The monomer–dimer gas on the bisected hexagonal lattice with two types of bond

The infinite bisected hexagonal lattice has sites A to F in each cell (r₁,r₂). With a bare letter meaning cell 0, the bonds of type 1 are the translates of A–B, A–C, A–F(0,−1), B–D(−1,0), B–E, B–E(0,−1), C–D, C–E, C–E(1,−1), D–F, E–F and E–F(−1,0); those of type 2 are the translates of A–E, A–E(0,−1), A–E(1,−1), D–E, D–E(1,0) and D–E(1,−1). Dimers cover bonds, no two sharing a site, with activity z on type 1 and 2z on type 2, where z = 1/4. Bound the pressure p = lim (ln Z)/N per site.

Bounds are rounded outwards (lower ones down, upper ones up). Gaps and percentages come from the printed numbers.

By Heilmann–Lieb the matching polynomial's roots are real, with squares x ≤ 4×17 = 68, as a path continues along bonds of total weight at most 17. So p is the mean of g(x) = ½ ln(1 + (1/4)x), whose derivatives alternate in sign. By Godsil, ⟨xᵏ⟩ counts closed walks of length 2k on the tree of self-avoiding paths, each outward step weighted by its activity over z.

From A or D, the paths of 1, 2, … steps weigh 9, 105, 630, 5850, and the closed walks of 2, 4, … steps 9, 9² + 3×3 + 3×2×16 = 186, 9³ + 2×9×105 + 3×3² + 3×2×16² + 630 = 4812, then 135024 and 3961230.
From B, C or F, the paths of 1, 2, … steps weigh 4, 50, 386, 3106, and the closed walks of 2, 4, … steps 4, 4² + 2×8 + 2×17 = 66, 4³ + 2×4×50 + 2×8² + 2×17² + 386 = 1556, then 41466 and 1176352.
From E, the paths of 1, 2, … steps weigh 18, 102, 1026, 6174, and the closed walks of 2, 4, … steps 18, 18² + 6×3 + 6×2×7 = 426, 18³ + 2×18×102 + 6×3² + 6×2×7² + 1026 = 11172, then 312654 and 9140772.
With twelve rings of 3 bonds per cell, of total weight 24, the mean first departs from that on the tree of all non-reversing paths at k = 3: 4268 − 6×24/6 = 4244.

For k = 0, 1, …, the moments mₖ = ⟨xᵏ⟩ begin 1, 8, 166, 4244, 117850, 3432048, 103186000, 3173945720. The means of (68 − x)xᵏ begin 60, 378, 7044, 170742, 4581752, 130193264.

A Gauss, Radau or Lobatto rule replaces the spectrum by a few weighted nodes with the same moments up to order K, fixing none, one or both ends of x's range as nodes. The others are the roots of a polynomial that is orthogonal under the weight which vanishes at those ends. The rule integrates a Hermite interpolant of g, whose remainder has one sign, so rules with a node at 0 give lower bounds and the others upper bounds.
K = 1: Lobatto gives (15/17) g(0) + (2/17) g(68), so p ≥ 0.170.
   Gauss gives g(8), so p ≤ 0.550.
K = 2: Radau gives (51/83) g(0) + (32/83) g(83/4), so p ≥ 0.351.
   Radau gives (600/617) g(63/10) + (17/617) g(68) ≈ 0.460 + 0.040, so p ≤ 0.500.
K = 3: Lobatto gives 0.5841 g(0) + 0.4109 g(1174/63) + 0.005041 g(68) ≈ 0 + 0.356 + 0.007, so p ≥ 0.363.
   Gauss, from the roots of 17x² − 486x + 1066, gives 0.76445 g(2.394) + 0.23555 g(26.194) ≈ 0.1793 + 0.2381, so p ≤ 0.418.
K = 4: Radau, from the roots of 533x² − 19858x + 129297, gives 0.45563 g(0) + 0.37693 g(8.409) + 0.16744 g(28.85) ≈ 0 + 0.213 + 0.176, so p ≥ 0.389.
   Radau, from the roots of 7771x² − 210608x + 414515, gives 0.7448 g(2.137) + 0.25427 g(24.965) + 0.0008915 g(68) ≈ 0.1594 + 0.2517 + 0.0013, so p ≤ 0.413.
K = 5: Lobatto, from the roots of x² − 35.463x + 209.15, gives 0.4351 g(0) + 0.38109 g(7.4721) + 0.18363 g(27.991) + 0.0001844 g(68) ≈ 0 + 0.20076 + 0.19090 + 0.00027, so p ≥ 0.391.
   Gauss, from the roots of 58911x³ − 2796910x² + 31502691x − 37752752, gives 0.6543 g(1.357) + 0.2285 g(15.34) + 0.1172 g(30.78) ≈ 0.096 + 0.180 + 0.127, so p ≤ 0.403.

Gaps are relative to the last row's midpoint, p ≈ 0.399.
K | p ≥ | p ≤ | gap/p
6 | 0.3973 | 0.4016 | 1.1%
7 | 0.3977 | 0.3997 | 0.50%
8 | 0.39854 | 0.39951 | 0.24%
9 | 0.39860 | 0.39900 | 0.10%
These rules and 9 exact moments took 1 s. The Mayer series begins 1 − 83/32 + 1061/96 − 58925/1024 ≈ −48.09, with growing terms. Over a range of z, K = 8 gives:
z | p ≥ | p ≤
1/16 | 0.166233 | 0.166238
1/8 | 0.265422 | 0.265511
1/4 | 0.39854 | 0.39951
1/2 | 0.5654 | 0.5711
1 | 0.761 | 0.783
5/2 | 1.053 | 1.123

The covered share of the sites is ρ = ⟨zx/(1 + zx)⟩. Its derivatives in x alternate too, and the rules without the top node are Padé approximants. These are the first few.
ρ ≤ 8z/(1 + 8z) ≤ 0.6667
ρ ≥ 32z/(4 + 83z) ≥ 0.3232
ρ ≤ (136z + 1066z²)/(17 + 486z + 1066z²) ≤ 0.4906
ρ ≥ (4264z + 70386z²)/(533 + 19858z + 129297z²) ≥ 0.4024
ρ ≤ (471288z + 12596054z² + 37752752z³)/(58911 + 2796910z + 31502691z² + 37752752z³) ≤ 0.4508
K = 9 gives 0.4341 ≤ ρ ≤ 0.4368. The Bethe approximation, which ignores rings, gives p ≈ 0.39957, and that lies 0.14% of p above the upper bound.